Four strictly correlated electrons in a row of two model atoms

On a continuous line, the density ρ is a sum of normalized peaks, with weights 1.1 for exp(−|x|) and 2.9 for exp(−|x − 3|). Pairs at distance d repel with w = 1/(d + 1). V is the least mean repulsion of any plan, a joint distribution of the four positions with density ρ.

Bounds on the repulsion are rounded outwards (lower ones down, upper ones up), but the terms of a sum to the nearest. Gaps come from the printed numbers.

Let N(x) be the mean number to the left of x. For falling, convex w, Seidl's plan is optimal (Colombo, De Pascale and Di Marino): draw t uniformly from (0, 1), and put the electrons where N(x) = t, t + 1, t + 2 and t + 3. It keeps the count in every interval as steady as whole numbers allow. Here the electrons' territories meet at x = 0.77, 2.57 and 3.39.

To bound its energy, cut t into K equal slices. Since w is convex, a pair's mean repulsion in a slice is at least w at its mean distance (Jensen), and at most the chord of w there, drawn across all distances that the positions' ranges allow (w at the least, if they are unbounded). For K = 5, with the chords from unrounded positions:
t | ranges of the positions | mean positions | repulsion ≥ | ≤
0 to 0.2 | −∞ to −1.13, 0.77 to 1.26, 2.57 to 2.76, 3.39 to 3.61 | −2.13, 1.02, 2.66, 3.50 | 0.2410 + 0.1727 + 0.1508 + 0.3788 + 0.2874 + 0.5435 ≥ 1.774 | 1.965
0.2 to 0.4 | −1.13 to −0.44, 1.26 to 1.71, 2.76 to 2.91, 3.61 to 3.90 | −0.75, 1.49, 2.84, 3.75 | 0.3086 + 0.2179 + 0.1818 + 0.4255 + 0.3067 + 0.5236 ≥ 1.964 | 1.997
0.4 to 0.6 | −0.44 to −0.04, 1.71 to 2.07, 2.91 to 3.05, 3.90 to 4.31 | −0.225, 1.896, 2.984, 4.090 | 0.3204 + 0.2376 + 0.1881 + 0.4789 + 0.3131 + 0.4748 ≥ 2.012 | 2.039
0.6 to 0.8 | −0.04 to 0.32, 2.07 to 2.34, 3.05 to 3.21, 4.31 to 5.00 | 0.13, 2.21, 3.13, 4.61 | 0.3247 + 0.2500 + 0.1825 + 0.5208 + 0.2941 + 0.4032 ≥ 1.975 | 2.007
0.8 to 1 | 0.32 to 0.77, 2.34 to 2.57, 3.21 to 3.39, 5.00 to ∞ | 0.54, 2.46, 3.30, 6.00 | 0.3425 + 0.2660 + 0.1548 + 0.5435 + 0.2203 + 0.2703 ≥ 1.797 | 2.032

Averaging over the slices, with the last upper bound standing for V in gap/V:
K | V ≥ | V ≤ | gap/V | time
1 | 1.85 | 3.86 | 105% | 0.01 s
2 | 1.88 | 2.38 | 26% | <0.01 s
5 | 1.9044 | 2.0080 | 5.4% | 0.02 s
20 | 1.9123 | 1.9246 | 0.64% | 0.06 s
100 | 1.91350 | 1.91479 | 0.067% | 0.3 s
500 | 1.913621 | 1.913783 | 0.0085% | 2 s

The dual certificate is the Kantorovich potential u, whose slope at x is the leftward force from the other electrons when one is at x. With u(−∞) = 0, uncertified and from unrounded positions:
x | ρ | N(x) | the others | u′ | u
−4 | 0.011 | 0.011 | 0.8, 2.6, 3.4 | 0.06 | 0.42
−3 | 0.031 | 0.031 | 0.8, 2.6, 3.4 | 0.08 | 0.50
−2 | 0.084 | 0.084 | 1.0, 2.7, 3.5 | 0.12 | 0.60
−1 | 0.23 | 0.229 | 1.3, 2.8, 3.7 | 0.17 | 0.74
0 | 0.62 | 0.622 | 2.1, 3.1, 4.4 | 0.20 | 0.92
1 | 0.40 | 1.094 | −1.9, 2.7, 3.5 | 0.16 | 1.12
2 | 0.61 | 1.559 | −0.1, 3.0, 4.2 | 0.24 | 1.31
3 | 1.5 | 2.523 | −0.2, 1.9, 4.1 | −0.07 | 1.47
4 | 0.54 | 3.457 | −0.3, 1.8, 3.0 | −0.37 | 1.15
5 | 0.20 | 3.800 | 0.3, 2.3, 3.2 | −0.23 | 0.85
6 | 0.074 | 3.926 | 0.6, 2.5, 3.3 | −0.15 | 0.66
7 | 0.027 | 3.973 | 0.7, 2.5, 3.4 | −0.10 | 0.54

Moving the peaks, with their shapes fixed (K = 200):
centres | V ≥ | V ≤
0, 1.5 | 2.23712 | 2.23770
0, 2.25 | 2.06578 | 2.06634
0, 4.5 | 1.69147 | 1.69195
0, 6 | 1.55364 | 1.55408